# Superexchange as a rigorous lower bound: 5 electrons in 4 orbitals of TiCH₂⁻ with its C–H3 and C–H4 bonds stretched to 1.45 Å

TiCH₂⁻, with its C–H3 and C–H4 bonds stretched from 1.09 to 1.45 Å. It lies in the yz plane. We keep 5 electrons in 4 atom-centred combinations of ROHF/def2-SVP orbitals of the doublet, and freeze the other 26. They are 1 = sp(C→H3), 2 = s(H3), 3 = dyz(Ti), 4 = px(C). Only the Coulomb integrals (pp|qq) and the larger exchange integrals (pq|pq) are kept, and the mean field of the others is included in h.

H = Σ h_pq E_pq + ½ Σ (pq|rs) (E_pq E_rs − δ_qr E_ps), where E_pq = a†_p↑ a_q↑ + a†_p↓ a_q↓. It is defined by these rounded integrals, in units of 10 millihartree, with h_pq = h_qp and (pq|rs) = (qp|rs) = (rs|pq). Any others are zero.
h11 = −165, h22 = −133, h33 = −146, h44 = −155, h12 = −23, h13 = −6, h23 = 1
(11|11) = 71, (11|22) = 40, (11|33) = 26, (11|44) = 51, (22|22) = 70, (22|33) = 18, (22|44) = 30, (33|33) = 62, (33|44) = 28, (44|44) = 50
(14|14) = 4

Proved bounds are rounded outwards, and the gaps between them come from the printed numbers. Means, estimates and other approximate numbers below are rounded one at a time, so a list of them can miss its exact total in the last digit, and one that shows as zero may just be small. The bounds and gains that are used to compare choices come from unrounded coefficients, so a proof with rounded ones can differ from them. Choices that are combined are tuned again together, so their gains do not simply add.

The aim is to bound the lowest energy E of 5 electrons from below, starting from the limit of weak hopping. Write n_p = E_pp, T_pq = E_pq + E_qp and S_p for the spin in orbital p, with numbers in place of subscripts, as in T12.

## Charges, spins and hops

An exchange integral K = (pq|pq) contributes −2K S_p·S_q − ½ K n_p n_q, and also moves a pair between the occupations (n_p, n_q) = (2, 0) and (0, 2) with the amplitude K. Adding K to the energy of each of those two makes that pair hopping a square. Dropping these squares leaves
H ≥ D − 23 T12 − 6 T13 + T23 − 8 S1·S4,
where D depends only on the occupations. It is Σ h_pp n_p, plus (pp|pp) for each doubly occupied orbital, plus ((pp|qq) − ½ K) n_p n_q for each p < q, less K where they hold (2, 0) or (0, 2).

Writing the occupations of orbitals 1 to 4 in a row, D is lowest for 1121, where it is −420. If the hops t T_pq between two singly occupied orbitals lead to occupations that are higher by Δ and Δ′, second-order perturbation theory lowers their singlet by J ≈ 2t²/Δ + 2t²/Δ′. That is Anderson's superexchange, which is an estimate and not a bound.

| hop | t | rise in D | estimated J |
| --- | --- | --- | --- |
| T12 | −23 | 34 (to 2021), 27 (to 0221) | 70.30 |
| T13 | −6 | 33 (to 2111) | none |
| T23 | 1 | 37 (to 1211) | none |

## A trial state

H is small enough to diagonalize numerically, so we use the ground state to choose the total spin and up to six ways to pair the spins. Start from a spin state Φ with the occupations 1121, creating the electrons in the order of their orbitals. A bracket [pq] means that the spins of p and q are ↑↓ − ↓↑, and any other lone spin is up. Then mix in the hops, with amplitudes that are tuned between 0 and twice the estimate −t/Δ, and rounded:
Φ = 5[12] − [14]
X = 0.6 E12 + 0.69 E21 + 0.18 E13 − 0.05 E23
ψ = (1 + X + X²/2) Φ
Summing exactly over its determinants gives, for the main couplings and hops,
⟨S1·S2⟩ ≈ −0.48, ⟨S1·S4⟩ ≈ 0.06
⟨T12⟩ ≈ 1.85, ⟨T13⟩ ≈ 0.29
The hops contribute −44.544 to its energy and the rest of H −409.978, both rounded up, so E ≤ −454.52.

## Completing the square on each hop

When orbitals p and q hold two electrons, T_pq connects only their singlet |s⟩ to |20⟩ and |02⟩, each with the amplitude √2. For any α, α′ > 0 take the vectors x = α|20⟩ + √2 t|s⟩ and y = α′|02⟩ + √2 t|s⟩. The nonnegative operator xx†/α + yy†/α′ is then that part of t T_pq, plus α|20⟩⟨20| + α′|02⟩⟨02| + J|s⟩⟨s|. When they hold one or three electrons, T_pq has the eigenvalues ±1, so t T_pq + |t| ≥ 0. Altogether,
t T_pq ≥ −F(n_p, n_q) − J |s⟩⟨s|, with J = 2t²/α + 2t²/α′,
where F(2, 0) = α, F(0, 2) = α′, F = |t| when n_p + n_q is odd, and F = 0 otherwise. On singly occupied orbitals |s⟩⟨s| = ¼ − S_p·S_q.

A larger α gives a smaller J, but it is taken from the energy of the ionic occupations, which mustn't sink below the rest. So α can be about Δ, less |t| for each other hop that the transfer leaves with an odd number of electrons, plus the spin energy that the transfer destroys. Occupations with two transfers limit the sum of two α, and at a fixed sum, Σ t²/α is least with each α in proportion to |t|. These values were tuned numerically, and each J is rounded up. To allow for rounding, the tuning for a proof keeps 1.5 millihartree to spare on all the occupations but those of Φ.

| hop | Σ of the sizes of the other hops at its ends | α | α′ | J |
| --- | --- | --- | --- | --- |
| T12 | 7 | 70 | 54 | 34.71 |
| T13 | 24 | 115 | 8.7 | 8.91 |
| T23 | 29 | 19 | 0.27 | 7.52 |

A hop that has an odd number of electrons in 1121 itself would lose a whole |t| there. But its two values of F need only have a product of at least t², so move most of the cost to the other side:
T13: F(2, 1) = 24 and F(1, 2) = 1.5
T23: F(2, 1) = 1.7 and F(1, 2) = 0.59

Now H is at least D − Σ F plus spin terms. These are −J/4 for each hop whose orbitals are both singly occupied, and the Heisenberg model
34.71 S1·S2 + 8.91 S1·S3 − 8 S1·S4 + 7.52 S2·S3

## Bounding the spins

In 1121 only orbitals 1, 2 and 4 have spins, so concentrate on the couplings among those, and bound each of the others by itself. Each S_p·S_q lies between −¾ and ¼, which gives about −28.03. But a spin can't satisfy all its couplings at once, so split the model into clusters and bound each whole. Three spins with the couplings a, b and c have their lowest doublet at −(a + b + c)/4 − ½ √(a² + b² + c² − ab − bc − ca), because adding (a + b + c)/4 leaves an operator whose square is constant on doublets.

- 34.71 S1·S2 − 8 S1·S4 has a, b, c = 34.71, −8, 0, so the lowest doublet is near −26.34 and the state with all spins up near 6.68. It is at least −26.35.

With −J/4 for each hop between lone spins, summed and rounded down, the spin terms in 1121 are at least −26.35 − 8.68 = −35.03.

## Checking the occupations

An empty or doubly occupied orbital has no spin, so it drops out of its clusters, and what is left of each is bounded in the same way, rounding down. What remains is a classical problem: to find the lowest total among the 16 ways to occupy the orbitals. The closest contenders are these.

| occupations | D − D(1121) | Σ F | spin terms, at least | total |
| --- | --- | --- | --- | --- |
| 1121 | 0 | 2.09 | −35.03 | −37.12 |
| 1112 | 14 | 0 | −51.16 | −37.16 |
| 0212 | 26 | 61.7 | 0 | −35.7 |
| 0221 | 27 | 62.7 | 0 | −35.7 |
| 2021 | 34 | 70.27 | 0 | −36.27 |
| 2012 | 59 | 95 | 0 | −36 |
| 2102 | 104 | 139 | 0 | −35 |

The other 9 have totals of at least −31.29. Hence E ≥ −420 − 37.16 = −457.16.

The lower bound is at most 2.64 below the upper bound. Evaluating each nonnegative part in ψ shows where that slack lies.

| part | slack |
| --- | --- |
| the squares for T12 | 0.17 |
| the squares for T13 | 1.19 |
| the squares for T23 | 0.24 |
| the squares for pair hopping | 0.00 |
| the bounds on the spin terms | 0.04 |
| occupations whose total isn't the lowest | 0.99 |
| rounding of the total and of the rows above | 0.01 |

## Letting α depend on the other orbitals

A transfer can cost much less once other electrons have moved, and a single α has to respect the cheapest case. The least rise in D for each of the main hops between lone spins, first from 1121 and then from any occupations with one electron at each of its ends, is: T12, 27 and 12.

The other orbitals' occupations commute with T_pq, so its squares may depend on them. When they differ from those in 1121, use other values β and β′ in place of α and α′. The singlet then costs 2t²/β + 2t²/β′, and any excess over J, rounded up, becomes F(1, 1).

With everything optimized again and nothing rounded, the bound would be about −456.66 without any β. From there, using β for one hop would gain (computed, not proved): T12, 0.71. Do it for T12.

| hop | α | α′ | J | β, β′ and F(1, 1) |
| --- | --- | --- | --- | --- |
| T12 | 68 | 56 | 34.46 | 65, 52, 2.17 |
| T13 | 115 | 6.3 | 12.06 | none |
| T23 | 48 | 1.2 | 1.71 | none |

T13: F(2, 1) = 28 and F(1, 2) = 1.29
T23: F(2, 1) = 3.7 and F(1, 2) = 0.28

The clusters become
- 34.46 S1·S2 − 8 S1·S4 has a, b, c = 34.46, −8, 0, so the lowest doublet is near −26.15 and the state with all spins up near 6.62. It is at least −26.16.

With −J/4 for each hop between lone spins, summed and rounded down, the spin terms in 1121 are at least −26.16 − 8.62 = −34.78.

| occupations | D − D(1121) | Σ F | spin terms, at least | total |
| --- | --- | --- | --- | --- |
| 1121 | 0 | 1.57 | −34.78 | −36.35 |
| 1112 | 14 | 2.17 | −48.25 | −36.42 |
| 0212 | 26 | 61.7 | 0 | −35.7 |
| 0221 | 27 | 62.3 | 0 | −35.3 |
| 2021 | 34 | 69.2 | 0 | −35.2 |
| 2012 | 59 | 94 | 0 | −35 |
| 2102 | 104 | 139 | 0 | −35 |
| 2201 | 128 | 163 | 0 | −35 |

The other 8 have totals of at least −28.58. Hence E ≥ −420 − 36.42 = −456.42.

The lower bound is at most 1.90 below the upper bound. Evaluating each nonnegative part in ψ shows where that slack lies.

| part | slack |
| --- | --- |
| the squares for T12 | 0.10 |
| the squares for T13 | 0.68 |
| the squares for T23 | 0.14 |
| the squares for pair hopping | 0.00 |
| the bounds on the spin terms | 0.04 |
| occupations whose total isn't the lowest | 0.94 |

## Result

So −456.42 ≤ E ≤ −454.52 is proved for this Hamiltonian. The window is 1.90 wide (about 19 millihartree). Diagonalizing in floating point gives E ≈ −454.56, which isn't part of the proof.

# The same method for 5 electrons in 4 orbitals of TiCH₂⁻ with its C–H3 and C–H4 bonds stretched to 2.00 Å

TiCH₂⁻, with its C–H3 and C–H4 bonds stretched from 1.09 to 2.00 Å. It lies in the yz plane. We keep 5 electrons in 4 atom-centred combinations of ROHF/def2-SVP orbitals of the doublet, and freeze the other 26. They are 1 = p(C→H3), 2 = s(H3), 3 = dyz(Ti), 4 = px(C). Only the Coulomb integrals (pp|qq) and the larger exchange integrals (pq|pq) are kept, and the mean field of the others is included in h.

H = Σ h_pq E_pq + ½ Σ (pq|rs) (E_pq E_rs − δ_qr E_ps), where E_pq = a†_p↑ a_q↑ + a†_p↓ a_q↓. It is defined by these rounded integrals, in units of 10 millihartree, with h_pq = h_qp and (pq|rs) = (qp|rs) = (rs|pq). Any others are zero.
h11 = −153, h22 = −118, h33 = −147, h44 = −151, h12 = −11, h13 = −5, h23 = 1
(11|11) = 61, (11|22) = 30, (11|33) = 27, (11|44) = 50, (22|22) = 60, (22|33) = 17, (22|44) = 24, (33|33) = 61, (33|44) = 29, (44|44) = 52
(14|14) = 3

The aim is to bound the lowest energy E of 5 electrons from below, starting from the limit of weak hopping.

## Charges, spins and hops

An exchange integral K = (pq|pq) contributes −2K S_p·S_q − ½ K n_p n_q, and also moves a pair between the occupations (n_p, n_q) = (2, 0) and (0, 2) with the amplitude K. Adding K to the energy of each of those two makes that pair hopping a square. Dropping these squares leaves
H ≥ D − 11 T12 − 5 T13 + T23 − 6 S1·S4,
where D depends only on the occupations. It is Σ h_pp n_p, plus (pp|pp) for each doubly occupied orbital, plus ((pp|qq) − ½ K) n_p n_q for each p < q, less K where they hold (2, 0) or (0, 2).

Writing the occupations of orbitals 1 to 4 in a row, D is lowest for 1121, where it is −406.5.

| hop | t | rise in D | estimated J |
| --- | --- | --- | --- |
| T12 | −11 | 40.5 (to 2021), 20.5 (to 0221) | 17.78 |
| T13 | −5 | 26.5 (to 2111) | none |
| T23 | 1 | 26 (to 1211) | none |

## A trial state

H is small enough to diagonalize numerically, so we use the ground state to choose the total spin and up to six ways to pair the spins. Start from a spin state Φ with the occupations 1121, creating the electrons in the order of their orbitals. A bracket [pq] means that the spins of p and q are ↑↓ − ↓↑, and any other lone spin is up. Then mix in the hops, with amplitudes that are tuned between 0 and twice the estimate −t/Δ, and rounded:
Φ = 5[12] − [14]
X = 0.25 E12 + 0.42 E21 + 0.19 E13 − 0.08 E23
ψ = (1 + X + X²/2) Φ
Summing exactly over its determinants gives, for the main couplings and hops,
⟨S1·S2⟩ ≈ −0.53, ⟨S1·S4⟩ ≈ 0.09
⟨T12⟩ ≈ 1.61, ⟨T13⟩ ≈ 0.43
The hops contribute −20.21 to its energy and the rest of H −399.93, both rounded up, so E ≤ −420.14.

## Completing the square on each hop

These values were tuned numerically, and each J is rounded up.

| hop | Σ of the sizes of the other hops at its ends | α | α′ | J |
| --- | --- | --- | --- | --- |
| T12 | 6 | 54 | 26 | 13.79 |
| T13 | 12 | 19 | 4 | 15.14 |
| T23 | 16 | 46 | 0.89 | 2.3 |

A hop that has an odd number of electrons in 1121 itself would lose a whole |t| there. But its two values of F need only have a product of at least t², so move most of the cost to the other side:
T13: F(2, 1) = 28 and F(1, 2) = 0.9
T23: F(2, 1) = 1.7 and F(1, 2) = 0.59

Now H is at least D − Σ F plus spin terms. These are −J/4 for each hop whose orbitals are both singly occupied, and the Heisenberg model
13.79 S1·S2 + 15.14 S1·S3 − 6 S1·S4 + 2.3 S2·S3

## Bounding the spins

In 1121 only orbitals 1, 2 and 4 have spins, so concentrate on the couplings among those, and bound each of the others by itself. Each S_p·S_q lies between −¾ and ¼, which gives about −11.84. But a spin can't satisfy all its couplings at once, so split the model into clusters and bound each whole.

- 13.79 S1·S2 − 6 S1·S4 has a, b, c = 13.79, −6, 0, so the lowest doublet is near −10.74 and the state with all spins up near 1.95. It is at least −10.74.

With −J/4 for each hop between lone spins, summed and rounded down, the spin terms in 1121 are at least −10.74 − 3.45 = −14.19.

## Checking the occupations

What remains is a classical problem: to find the lowest total among the 16 ways to occupy the orbitals. The closest contenders are these.

| occupations | D − D(1121) | Σ F | spin terms, at least | total |
| --- | --- | --- | --- | --- |
| 1121 | 0 | 1.49 | −14.19 | −15.68 |
| 0122 | 0.5 | 15.59 | 0 | −15.09 |
| 1112 | 15.5 | 0 | −31.25 | −15.75 |
| 0212 | 18.5 | 32.7 | 0 | −14.2 |
| 2111 | 26.5 | 39 | −2.31 | −14.81 |
| 2021 | 40.5 | 54.89 | 0 | −14.39 |
| 2012 | 70.5 | 83 | 0 | −12.5 |

The other 9 have totals of at least −9.5. Hence E ≥ −406.5 − 15.75 = −422.25.

The lower bound is at most 2.11 below the upper bound.

| part | slack |
| --- | --- |
| the squares for T12 | 0.23 |
| the squares for T13 | 0.14 |
| the squares for T23 | 0.23 |
| the squares for pair hopping | 0.00 |
| the bounds on the spin terms | 0.03 |
| occupations whose total isn't the lowest | 1.47 |
| rounding of the total and of the rows above | 0.01 |

## Letting α depend on the other orbitals

The least rise in D for each of the main hops between lone spins, first from 1121 and then from any occupations with one electron at each of its ends, is: T12, 20.5 and 3.

The other orbitals' occupations commute with T_pq, so its squares may depend on them. When they differ from those in 1121, use other values β and β′ in place of α and α′.

With everything optimized again and nothing rounded, the bound would be about −421.73 without any β. From there, using β for one hop would gain (computed, not proved): T12, 1.00. Do it for T12.

| hop | α | α′ | J | β, β′ and F(1, 1) |
| --- | --- | --- | --- | --- |
| T12 | 50 | 31 | 12.65 | 61, 24, 1.41 |
| T13 | 94 | 3.4 | 15.24 | none |
| T23 | 18 | 4.1 | 0.6 | none |

T13: F(2, 1) = 22 and F(1, 2) = 1.14
T23: F(2, 1) = 3.5 and F(1, 2) = 0.29

The clusters become
- 12.65 S1·S2 − 6 S1·S4 has a, b, c = 12.65, −6, 0, so the lowest doublet is near −9.91 and the state with all spins up near 1.66. It is at least −9.91.

With −J/4 for each hop between lone spins, summed and rounded down, the spin terms in 1121 are at least −9.91 − 3.17 = −13.08.

| occupations | D − D(1121) | Σ F | spin terms, at least | total |
| --- | --- | --- | --- | --- |
| 1121 | 0 | 1.43 | −13.08 | −14.51 |
| 0122 | 0.5 | 14.69 | 0 | −14.19 |
| 1112 | 15.5 | 1.41 | −28.5 | −14.41 |
| 0212 | 18.5 | 32.5 | 0 | −14 |
| 0221 | 20.5 | 34.4 | 0 | −13.9 |
| 2021 | 40.5 | 54.1 | 0 | −13.6 |
| 2012 | 70.5 | 84 | 0 | −13.5 |
| 2201 | 99.5 | 112 | 0 | −12.5 |

The other 8 have totals of at least −10.5. Hence E ≥ −406.5 − 14.51 = −421.01.

The lower bound is at most 0.87 below the upper bound.

| part | slack |
| --- | --- |
| the squares for T12 | 0.03 |
| the squares for T13 | 0.09 |
| the squares for T23 | 0.20 |
| the squares for pair hopping | 0.00 |
| the bounds on the spin terms | 0.03 |
| occupations whose total isn't the lowest | 0.52 |

## Result

So −421.01 ≤ E ≤ −420.14 is proved for this Hamiltonian. The window is 0.87 wide (about 8.7 millihartree). Diagonalizing in floating point gives E ≈ −420.15, which isn't part of the proof.